Choosing operators to bound an observable: 7 electrons in 5 orbitals of H₂N···H···OOH with H1 1.02 Å from N and 2.26 Å from O5

The reacting complex H₂N···H···OOH, with H1 1.02 Å from N and 2.26 Å from O5, in a straight line. We keep 7 electrons in 5 atom-centred combinations of ROHF/cc-pVDZ orbitals of the doublet, and freeze the other 20. They are 1 = p(O5), 2 = p(O6), 3 = s(H1), 4 = sp(N→H1), 5 = p′(O5).

Let a_p and b_p remove an up and a down electron from orbital p, and E_pq = a_p†a_q + b_p†b_q. Then H = Σ h_pq E_pq + ½ Σ (pq|rs) (E_pq E_rs − δ_qr E_ps) is defined by these rounded integrals, with h_pq = h_qp and (pq|rs) = (qp|rs) = (rs|pq). Any others are set to zero. That can drop small repulsion integrals, apart from their mean field, which we add to h. With that and the rounding, this H is only a model of the active space. Energies are in millihartree.
h11 = −3209, h22 = −2664, h33 = −2005, h44 = −2011, h55 = −3215, h12 = 1, h13 = 10, h14 = 4, h25 = −68, h34 = −458
(11|11) = 808, (11|22) = 335, (11|33) = 256, (11|44) = 180, (11|55) = 737, (22|22) = 787, (22|33) = 185, (22|44) = 145, (22|55) = 340, (33|33) = 797, (33|44) = 529, (33|55) = 242, (44|44) = 930, (44|55) = 174, (55|55) = 832
(13|13) = 2, (15|15) = 41, (25|25) = 2, (34|34) = 18
(11|13) = 17, (11|14) = −10, (11|25) = −9, (11|34) = −2, (22|13) = 3, (22|14) = −2, (22|25) = −3, (33|14) = 5, (33|34) = 34, (44|13) = 3, (55|13) = 16, (55|14) = −9, (55|25) = −11, (55|34) = −2

E₀ is the lowest energy of this finite-basis H for 7 electrons with total spin 1/2. ⟨H⟩ is linear in the moments γ_pq = ⟨E_pq⟩ and Γ(pq|rs) = ⟨E_pq E_rs⟩ − δ_qr γ_ps, the spin-free one- and two-electron reduced density matrices (RDMs). As H is real, we can take the state to be real, with γ_pq = γ_qp and Γ(pq|rs) = Γ(rs|pq) = Γ(qp|sr). Minimizing ⟨H⟩ over all values of the moments that meet a chosen set of necessary conditions is a semidefinite program, and gives a lower bound (the variational 2-RDM method, or bootstrap).

Our operators are the excitations E_pq, the triplet excitations M_pq = √6 b_p†a_q, the singlet pairs S_pq = b_q a_p + b_p a_q, the triplet pairs T_pq = √6 a_q a_p, the hole pairs S† and T†, and c_p = √2 a_p and c†. The square roots only clear fractions. Averaging a state over all directions of its spin leaves γ and Γ unchanged, so we always do so, for trial states too. Then γ and Γ determine the averages of our operators' products. Normal ordering gives
⟨E_pq†E_rs⟩ = δ_pr γ_qs + Γ(qp|rs)
⟨M_pq†M_rs⟩ = 3δ_pr γ_qs − Γ(qp|rs) − 2Γ(qs|rp)
⟨S_pq†S_rs⟩ = Γ(pr|qs) + Γ(ps|qr)
⟨T_pq†T_rs⟩ = Γ(pr|qs) − Γ(ps|qr)
For holes, add 2δ_pq w_rs + 2δ_rs w_pq − δ_ps w_rq − δ_rq w_ps to each Γ(pq|rs), where w = δ − γ.

The N-representability conditions that we impose are:
- Sum rules, two for the number of electrons and one for the total spin: Σ γ_pp = 7, Σ_r Γ(pq|rr) = 6γ_pq and Σ Γ(pq|qp) = −12.
- Box bounds: 0 ≤ γ_pp ≤ 2, 0 ≤ Γ(pp|qq) ≤ 4, and any other γ is within ±1 and Γ within ±2.
- ⟨A†A⟩ ≥ 0 for each single operator A above.
- The square O†O has ⟨O†O⟩ ≥ 0 for every real combination O of the operators in a chosen basis, so that their moment matrix ⟨A†B⟩ is positive semidefinite. It has a block for each type of operator, and the constant 1 counts as type E. Complete blocks give the P (S, T), Q (S†, T†) and G (E, M) conditions.

This H is small enough to diagonalize, so we do that first. To make a trial state, we take the main kets of the exact lowest state, and optimize and round their amplitudes. This trial state, which we don't normalize, gives an upper bound. In its kets, pq creates the singlet pair a_p†b_q† + a_q†b_p†, pp creates a_p†b_p†, and a lone p creates a_p†.
ψ = 200|11 22 44 5⟩ + 185|11 22 34 5⟩ + 117|11 22 33 5⟩ − 57|11 44 55 2⟩ − 52|11 34 55 2⟩ − 32|11 33 55 2⟩ − 13|13 22 44 5⟩ + 11|14 22 33 5⟩ + 6|13 44 55 2⟩ − 5|14 33 55 2⟩
Its energy is U ≈ −12243.052, and its correlation energy, counted from the determinant of its most occupied natural orbitals, is 15.0. The orbitals hold 1.99, 1.93, 0.79, 1.22 and 1.07 electrons. By the gap we mean U minus the lower bound, and by a gain or loss a rise or fall of the lower bound. We also solve with complete blocks beforehand, and use that bound and E₀ to judge our progress and decide when to stop.

We want to bound X = γ55 in the lowest state with this number and spin. It is the number of electrons in orbital 5, and is 1.074 in ψ. That lowest state has ⟨H⟩ ≤ U, so we add that to the conditions, and find the least and the greatest X that they allow. We start from 47 operators, add 4 by a greedy search for the energy's bound, and drop 24 that add little to it. That gives this basis:
Complete blocks: c†
Block E: 1, E13, E14, E15, E22, E31, E33, E34, E43, E44, E51, E52, E55
Block M: M11, M33, M34, M43, M44
Block S†: S11†, S22†, S33†, S55†

We first find the interval that complete blocks allow, so that we can stop if ours gets nearly as narrow. At each step we look for single operators or groups of up to three that would rule out the solution at either end, and shortlist them by cheap estimates that use ψ. We try each candidate by solving for both ends again, and keep the one that narrows the interval most per operator. Those that we show or work through are picked afterwards: the winner, the best for each end and for the energy, and a sample that favours the better ones. We give each with the lowest eigenvalue that its block would have at each end's solution, and with what it would gain for the energy's own lower bound. The ends are rounded outwards, and their rises and falls follow from the rounded ends. Choices are made before rounding, and ties or very near ties are broken arbitrarily. Gains, losses and computed bounds follow from the rounded gaps, so a very small gain or loss shows as zero. Moments, matrix entries, weights and other diagnostics are each rounded from unrounded values, so they can disagree in the last digits, or show as zero when small. Numbers are computed in floating point unless they are called proved. Proved bounds are also rounded outwards, and the proof rounds U up. By the minimizer we mean the optimal moments, taken near their analytic centre if they aren't unique.

Step 1. Now 1.039 ≤ X ≤ 1.317, and the gap is 4.55. We try 22 candidates, and show 10.
The solution with the greatest X has γ14 = 0.18 (0.06 in ψ; coefficient 8 in ⟨H⟩, counting every term with this moment) and γ13 = −0.12 (−0.08 in ψ; coefficient 20 in ⟨H⟩). For A = M33, B = M34 and C = M31,
⟨A†A⟩ = 3γ33 − 3Γ(33|33) = 1.70
⟨A†B⟩ = 3γ34 − 3Γ(33|34) = 1.81, ⟨B†B⟩ = 3γ44 − 2Γ(33|44) − Γ(34|43) = 1.94
⟨A†C⟩ = 3γ13 − 3Γ(13|33) = −0.28, ⟨B†C⟩ = 3γ14 − Γ(13|34) − 2Γ(14|33) = 0.66, ⟨C†C⟩ = 3γ11 − 2Γ(11|33) − Γ(13|31) = 3.18
So O = A − B + 0.3C has ⟨O†O⟩ = −0.26, against 0.20 in ψ.
add | eigenvalue at the least X | at the greatest | rise of the least X | fall of the greatest | gain for the energy
E25 | −0.51 | −0.21 | 0.005 | 0.056 | 1.13
M13 | −0.12 | −0.18 | 0.002 | 0.014 | 0.24
M14 | −0.18 | −0.58 | 0.004 | 0.065 | 1.04
M25 | −0.47 | −0.41 | 0.000 | 0.000 | 0.00
M31 | −0.026 | −0.17 | 0.004 | 0.152 | 2.27
M52 | −0.085 | −0.11 | 0.000 | 0.000 | 0.00
S15† | −0.00014 | −0.0090 | 0.000 | 0.000 | 0.00
T13†, T14† | −0.0080 | 0.11 | 0.002 | 0.000 | 0.00
T13†, T34† | −0.071 | −0.16 | 0.004 | 0.048 | 0.72
T14†, T34† | −0.068 | −0.052 | 0.002 | 0.005 | 0.12
We keep M31, which moves an electron from p(O5) to s(H1) and flips its spin.

Step 2. Now 1.0437 ≤ X ≤ 1.1645, and the gap is 2.281. We try 25 candidates, and show 8.
The solution with the least X has γ14 = 0.074 (0.063 in ψ; coefficient 8 in ⟨H⟩). For A = T13† and B = T34†,
⟨A†A⟩ = 6 − 3γ11 − 3γ33 + Γ(11|33) − Γ(13|31) = 0
⟨A†B⟩ = 3γ14 + Γ(13|34) − Γ(14|33) = 0.016, ⟨B†B⟩ = 6 − 3γ33 − 3γ44 + Γ(33|44) − Γ(34|43) = 0
So O = A − B has ⟨O†O⟩ = −0.032, against 0 in ψ.
add | at the least | at the greatest | rise | fall | energy
E25 | −0.47 | −0.20 | 0.0101 | 0.0334 | 1.127
M14 | −0.033 | −0.087 | 0.0009 | 0.0027 | 0.108
M22 | −2.6 | −2.4 | 0.0000 | 0.0000 | 0.000
M54 | −0.058 | −0.014 | 0.0000 | 0.0000 | 0.000
M55 | −0.57 | −0.71 | 0.0000 | 0.0000 | 0.000
S14† | −0.0029 | −0.11 | 0.0001 | 0.0013 | 0.020
S34† | −0.022 | −0.072 | 0.0001 | 0.0003 | 0.010
T13†, T34† | −0.016 | −0.022 | 0.0007 | 0.0012 | 0.063
We keep E25, which moves an electron from p′(O5) to p(O6).

Step 3. Now 1.0538 ≤ X ≤ 1.1311, and the gap is 1.154. We try 25 candidates, and show 5.
The solution with the greatest X has γ55 = 1.131 (1.07 in ψ), Γ(25|55) = 0.293 (0.261 in ψ; coefficient −22 in ⟨H⟩), γ22 = 1.914, γ25 = 0.271, Γ(22|55) = 2.093, Γ(25|52) = −1.042 and Γ(55|55) = 0.262. For O = S55† − 0.9 S25†,
⟨O†O⟩ = [4 − 4γ55 + 2Γ(55|55)] + 0.81[2 − γ22 − γ55 + Γ(22|55) + Γ(25|52)] − 1.8[2Γ(25|55) − 2γ25] = 0.000 + 0.005 − 0.079 = −0.074, against 0 in ψ.
add | at the least | at the greatest | rise | fall | energy
E12 | −0.22 | −0.24 | 0.0000 | 0.0000 | 0.000
E41 | −0.016 | −0.14 | 0.0017 | 0.0039 | 0.086
M13 | −0.0080 | −0.0068 | 0.0004 | 0.0014 | 0.058
M41 | −0.015 | −0.019 | 0.0008 | 0.0015 | 0.030
S25† | −0.0013 | −0.041 | 0.0004 | 0.0030 | 0.053
We keep E41, which moves an electron from p(O5) to sp(N→H1).

Step 4. Now 1.0555 ≤ X ≤ 1.1272, and the gap is 1.068. We try 22 candidates, and show 9.
The solution with the greatest X has γ55 = 1.127 (1.07 in ψ), Γ(25|55) = 0.291 (0.261 in ψ; coefficient −22 in ⟨H⟩), γ22 = 1.912, γ25 = 0.273, Γ(22|55) = 2.081, Γ(25|52) = −1.037 and Γ(55|55) = 0.254. For O = S55† − 0.9 S25†,
⟨O†O⟩ = [4 − 4γ55 + 2Γ(55|55)] + 0.81[2 − γ22 − γ55 + Γ(22|55) + Γ(25|52)] − 1.8[2Γ(25|55) − 2γ25] = 0.000 + 0.004 − 0.065 = −0.061, against 0 in ψ.
add | at the least | at the greatest | rise | fall | energy
E12 | −0.22 | −0.24 | 0.0000 | 0.0000 | 0.000
M14 | −0.011 | −0.041 | 0.0003 | 0.0022 | 0.057
M41 | −0.0027 | −0.051 | 0.0006 | 0.0028 | 0.074
S13, S33, S34 | −0.00052 | −0.0032 | 0.0002 | 0.0071 | 0.151
S14† | −0.00062 | −0.025 | 0.0001 | 0.0012 | 0.037
S25† | −0.0013 | −0.034 | 0.0004 | 0.0050 | 0.082
T13, T14, T34 | −0.00064 | −0.012 | 0.0001 | 0.0066 | 0.147
T13†, T14† | −0.0021 | 0.045 | 0.0003 | 0.0000 | 0.008
T23†, T24† | −1.0 | −0.95 | 0.0000 | 0.0000 | 0.000
We keep S25†, which puts a singlet pair into p(O6) and p′(O5).

Step 5. Now 1.0559 ≤ X ≤ 1.1222, and the gap is 0.986. We try 22 candidates, and show 7.
The solution with the greatest X has γ11 = 1.962 (1.995 in ψ) and γ14 = 0.074 (0.063 in ψ; coefficient 8 in ⟨H⟩). For A = M41, B = M44, C = M34 and D = M31,
⟨A†A⟩ = 3γ11 − 2Γ(11|44) − Γ(14|41) = 2.28
⟨A†B⟩ = 3γ14 − 3Γ(14|44) = 0.096, ⟨B†B⟩ = 3γ44 − 3Γ(44|44) = 1.68
⟨A†C⟩ = −3Γ(14|34) = −0.044, ⟨B†C⟩ = −3Γ(34|44) = −1.817, ⟨C†C⟩ = 3γ44 − 2Γ(33|44) − Γ(34|43) = 1.96
⟨A†D⟩ = −2Γ(11|34) − Γ(13|41) = −2.852, ⟨B†D⟩ = −Γ(13|44) − 2Γ(14|43) = −0.102, ⟨C†D⟩ = 3γ14 − Γ(13|34) − 2Γ(14|33) = 0.140, ⟨D†D⟩ = 3γ11 − 2Γ(11|33) − Γ(13|31) = 3.58
So O = A − B − 0.9C + 0.8D has ⟨O†O⟩ = −0.15, against 0.077 in ψ.
add | at the least | at the greatest | rise | fall | energy
M15 | −0.067 | −0.14 | 0.0000 | 0.0000 | 0.000
M41 | −0.0023 | −0.047 | 0.0005 | 0.0025 | 0.066
S14† | −0.0019 | −0.020 | 0.0000 | 0.0007 | 0.025
S34† | −0.030 | −0.063 | 0.0007 | 0.0000 | 0.077
T13, T14, T34 | −0.00058 | −0.010 | 0.0000 | 0.0071 | 0.153
T13, T34 | −0.00048 | −0.0058 | 0.0000 | 0.0056 | 0.143
T23†, T24† | −1.0 | −0.95 | 0.0000 | 0.0000 | 0.000
We keep M41, which moves an electron from p(O5) to sp(N→H1) and flips its spin.

Step 6. Now 1.0564 ≤ X ≤ 1.1197, and the gap is 0.920. We try 21 candidates, and show 8.
The solution with the greatest X has Γ(33|33) = 0.2235 (0.2265 in ψ) and Γ(13|43) = −0.044 (−0.038 in ψ; coefficient 0 in ⟨H⟩). For A = S33, B = S34 and C = S14,
⟨A†A⟩ = 2Γ(33|33) = 0.4471
⟨A†B⟩ = 2Γ(33|34) = 0.7077, ⟨B†B⟩ = Γ(33|44) + Γ(34|43) = 1.120
⟨A†C⟩ = 2Γ(13|43) = −0.088, ⟨B†C⟩ = Γ(13|44) + Γ(14|43) = −0.011, ⟨C†C⟩ = Γ(11|44) + Γ(14|41) = 1.20
So O = A − 0.6B + 0.07C has ⟨O†O⟩ = −0.0045, against 0.0018 in ψ.
add | at the least | at the greatest | rise | fall | energy
E12 | −0.22 | −0.25 | 0.0000 | 0.0000 | 0.000
E21 | −0.024 | −0.074 | 0.0000 | 0.0000 | 0.000
M15 | −0.070 | −0.15 | 0.0000 | 0.0000 | 0.000
M22 | −2.5 | −2.4 | 0.0000 | 0.0000 | 0.000
S14, S33, S34 | −0.00076 | −0.0039 | 0.0003 | 0.0115 | 0.235
S34† | −0.030 | −0.065 | 0.0007 | 0.0000 | 0.074
S45† | −0.000060 | −0.011 | 0.0000 | 0.0000 | 0.000
T14, T34 | −0.00059 | −0.0046 | 0.0001 | 0.0059 | 0.127
We keep S14, S33 and S34.

Step 7. Now 1.0567 ≤ X ≤ 1.1082, and the gap is 0.685. We try 21 candidates, and show 6.
The solution with the least X has Γ(23|53) = 0.018 (0.000 in ψ; coefficient 0 in ⟨H⟩) and γ22 = 1.945 (1.926 in ψ). For A = S25†, B = S33† and C = S34†,
⟨A†A⟩ = 2 − γ22 − γ55 + Γ(22|55) + Γ(25|52) = 0.001
⟨A†B⟩ = 2Γ(23|53) = 0.036, ⟨B†B⟩ = 4 − 4γ33 + 2Γ(33|33) = 1.30
⟨A†C⟩ = Γ(23|54) + Γ(24|53) = 0, ⟨B†C⟩ = −2γ34 + 2Γ(33|34) = −1.206, ⟨C†C⟩ = 2 − γ33 − γ44 + Γ(33|44) + Γ(34|43) = 1.11
So O = A − 0.7B − 0.7C has ⟨O†O⟩ = −0.050, against 0.0037 in ψ.
add | at the least | at the greatest | rise | fall | energy
E23, E24 | −0.91 | −0.89 | 0.0000 | 0.0000 | 0.000
M52 | −0.14 | −0.20 | 0.0000 | 0.0000 | 0.000
M55 | −0.58 | −0.65 | 0.0000 | 0.0000 | 0.000
S11 | −0.00068 | −0.0026 | 0.0006 | 0.0041 | 0.110
S12† | −0.029 | −0.11 | 0.0000 | 0.0000 | 0.001
S34† | −0.031 | −0.064 | 0.0007 | 0.0011 | 0.066
We keep S11, which takes a singlet pair from p(O5).

Step 8. Now 1.0573 ≤ X ≤ 1.1041, and the gap is 0.575. We try 23 candidates, and show 11.
The solution with the greatest X has γ15 = 0.10 (0.00 in ψ; coefficient 0 in ⟨H⟩). For A = E25, B = E21 and C = E22,
⟨A†A⟩ = γ55 + Γ(25|52) = 0.09
⟨A†B⟩ = γ15 + Γ(12|25) = 0.102, ⟨B†B⟩ = γ11 + Γ(12|21) = 0.09
⟨A†C⟩ = γ25 + Γ(22|25) = 0.56, ⟨B†C⟩ = γ12 + Γ(12|22) = −0.08, ⟨C†C⟩ = γ22 + Γ(22|22) = 3.74
So O = A − 0.7B − 0.2C has ⟨O†O⟩ = −0.11, against 0.052 in ψ.
add | at the least | at the greatest | rise | fall | energy
E21 | −0.011 | −0.081 | 0.0000 | 0.0000 | 0.000
E23, E24 | −0.91 | −0.90 | 0.0000 | 0.0000 | 0.000
M14 | −0.0014 | −0.0025 | 0.0002 | 0.0006 | 0.009
M22 | −2.5 | −2.4 | 0.0000 | 0.0000 | 0.000
M25 | −0.57 | −0.66 | 0.0000 | 0.0000 | 0.000
M52 | −0.14 | −0.19 | 0.0000 | 0.0000 | 0.000
M55 | −0.59 | −0.65 | 0.0000 | 0.0000 | 0.000
S13 | −0.00040 | −0.00073 | 0.0003 | 0.0013 | 0.029
S44 | −0.00030 | −0.00033 | 0.0005 | 0.0008 | 0.027
T13†, T14† | −0.0016 | 0.020 | 0.0003 | 0.0000 | 0.002
T13†, T34† | −0.00049 | −0.00035 | 0.0001 | 0.0001 | 0.003
We keep S13, which takes a singlet pair from p(O5) and s(H1).

Step 9. Now 1.0576 ≤ X ≤ 1.1028, and the gap is 0.546. We try 22 candidates, and show 8.
The solution with the least X has Γ(13|34) = −0.109 (−0.104 in ψ; coefficient 0 in ⟨H⟩). For A = M14, B = M33, C = M44 and D = M31,
⟨A†A⟩ = 3γ44 − 2Γ(11|44) − Γ(14|41) = 0.0101
⟨A†B⟩ = −2Γ(13|34) − Γ(14|33) = 0.1314, ⟨B†B⟩ = 3γ33 − 3Γ(33|33) = 1.6829
⟨A†C⟩ = −3Γ(14|44) = −0.1266, ⟨B†C⟩ = −Γ(33|44) − 2Γ(34|43) = −1.6723, ⟨C†C⟩ = 3γ44 − 3Γ(44|44) = 1.6796
⟨A†D⟩ = −3Γ(13|14) = −0.029, ⟨B†D⟩ = 3γ13 − 3Γ(13|33) = −0.142, ⟨C†D⟩ = −Γ(13|44) − 2Γ(14|43) = −0.106, ⟨D†D⟩ = 3γ11 − 2Γ(11|33) − Γ(13|31) = 3.63
So O = A − 0.65B − 0.57C − 0.03D has ⟨O†O⟩ = −0.0030, against 0.00089 in ψ.
add | at the least | at the greatest | rise | fall | energy
E23, E24 | −0.91 | −0.90 | 0.0000 | 0.0000 | 0.000
M13 | −0.0013 | −0.0015 | 0.0003 | 0.0003 | 0.016
M14 | −0.0018 | −0.0013 | 0.0003 | 0.0004 | 0.011
M53 | −0.015 | −0.065 | 0.0000 | 0.0000 | 0.000
M55 | −0.59 | −0.64 | 0.0000 | 0.0000 | 0.000
S23, S24 | −0.88 | −0.86 | 0.0000 | 0.0000 | 0.000
S35 | −0.019 | −0.068 | 0.0000 | 0.0000 | 0.000
T13†, T34† | −0.0012 | −0.00075 | 0.0002 | 0.0005 | 0.010
We keep M14, which moves an electron from sp(N→H1) to p(O5) and flips its spin.

Step 10. Now 1.0579 ≤ X ≤ 1.1024, and the gap is 0.535. We try 21 candidates, and show 7.
The solution with the least X has Γ(44|45) = −0.029 (0.000 in ψ; coefficient 0 in ⟨H⟩) and Γ(33|45) = −0.029 (0.000 in ψ; coefficient 0 in ⟨H⟩). For A = M33, B = M44, C = M31 and D = M54,
⟨A†A⟩ = 3γ33 − 3Γ(33|33) = 1.6823
⟨A†B⟩ = −Γ(33|44) − 2Γ(34|43) = −1.6720, ⟨B†B⟩ = 3γ44 − 3Γ(44|44) = 1.6793
⟨A†C⟩ = 3γ13 − 3Γ(13|33) = −0.140, ⟨B†C⟩ = −Γ(13|44) − 2Γ(14|43) = −0.106, ⟨C†C⟩ = 3γ11 − 2Γ(11|33) − Γ(13|31) = 3.63
⟨A†D⟩ = −Γ(33|45) − 2Γ(34|53) = 0.029, ⟨B†D⟩ = −3Γ(44|45) = 0.087, ⟨C†D⟩ = −Γ(13|54) − 2Γ(14|53) = 0, ⟨D†D⟩ = 3γ44 − 2Γ(44|55) − Γ(45|54) = 1.74
So O = A + B + 0.07C − 0.07D has ⟨O†O⟩ = −0.0068, against 0.0088 in ψ.
add | at the least | at the greatest | rise | fall | energy
E23, E24 | −0.91 | −0.89 | 0.0000 | 0.0000 | 0.000
E35 | −0.0041 | −0.034 | 0.0000 | 0.0000 | 0.000
E53 | −0.0080 | −0.057 | 0.0000 | 0.0000 | 0.000
M13 | −0.0029 | −0.00020 | 0.0008 | 0.0001 | 0.027
M54 | −0.0067 | −0.032 | 0.0000 | 0.0000 | 0.000
S44 | −0.00013 | −0.00015 | 0.0003 | 0.0005 | 0.017
T13†, T14† | −0.0018 | 0.022 | 0.0005 | 0.0000 | 0.009
We keep M13, which moves an electron from s(H1) to p(O5) and flips its spin.

Step 11. Now 1.0587 ≤ X ≤ 1.1023, and the gap is 0.508. We try 22 candidates, and show 6.
The solution with the least X has Γ(23|42) = 0 (−0.92 in ψ; coefficient 0 in ⟨H⟩). For A = S23† and B = S24†,
⟨A†A⟩ = 2 − γ22 − γ33 + Γ(22|33) + Γ(23|32) = 0.06
⟨A†B⟩ = −γ34 + Γ(22|34) + Γ(23|42) = 0.90, ⟨B†B⟩ = 2 − γ22 − γ44 + Γ(22|44) + Γ(24|42) = 0.04
So O = A − B has ⟨O†O⟩ = −1.7, against 0.14 in ψ.
add | at the least | at the greatest | rise | fall | energy
E45 | −0.0052 | −0.019 | 0.0000 | 0.0000 | 0.000
E54 | −0.0036 | −0.0014 | 0.0000 | 0.0000 | 0.000
M24 | −0.041 | −0.071 | 0.0000 | 0.0000 | 0.000
M52 | −0.14 | −0.20 | 0.0000 | 0.0000 | 0.000
S44 | −0.00012 | −0.00012 | 0.0003 | 0.0004 | 0.014
S23†, S24† | −0.85 | −0.80 | 0.0000 | 0.0000 | 0.000
We keep S44, which takes a singlet pair from sp(N→H1).

We have added 13 operators. We stop here, because our limited search finds no candidate that gains much per operator, though a wider one might. A greedy search for the energy's bound, in which we allow larger groups, would have added E25, E41, M13, M14, M31, S11, S13, S33, S34, S25†, S34†, T13 and T34 instead.
basis | least X | greatest X | energy's gap
chosen for X | 1.059 | 1.102 | 0.494
chosen for the energy | 1.058 | 1.103 | 0.505
complete | 1.069 | 1.079 | 0.030

For a proof, we bound H + fX from below with our basis, where 1/|f| is about the multiplier of the energy condition at each end. The certificates, rounded to rational numbers and verified in exact arithmetic, prove that in every state with this number and spin:
⟨H⟩ + 55X ≥ −12184.81, so ⟨H⟩ ≤ −12243.05 gives X ≥ 1.058.
⟨H⟩ − 33X ≥ −12279.42, so ⟨H⟩ ≤ −12243.05 gives X ≤ 1.103.
So we have proved 1.058 ≤ X ≤ 1.103 in the lowest state of this H with this number and spin. The exact state from our earlier diagonalization has X ≈ 1.074.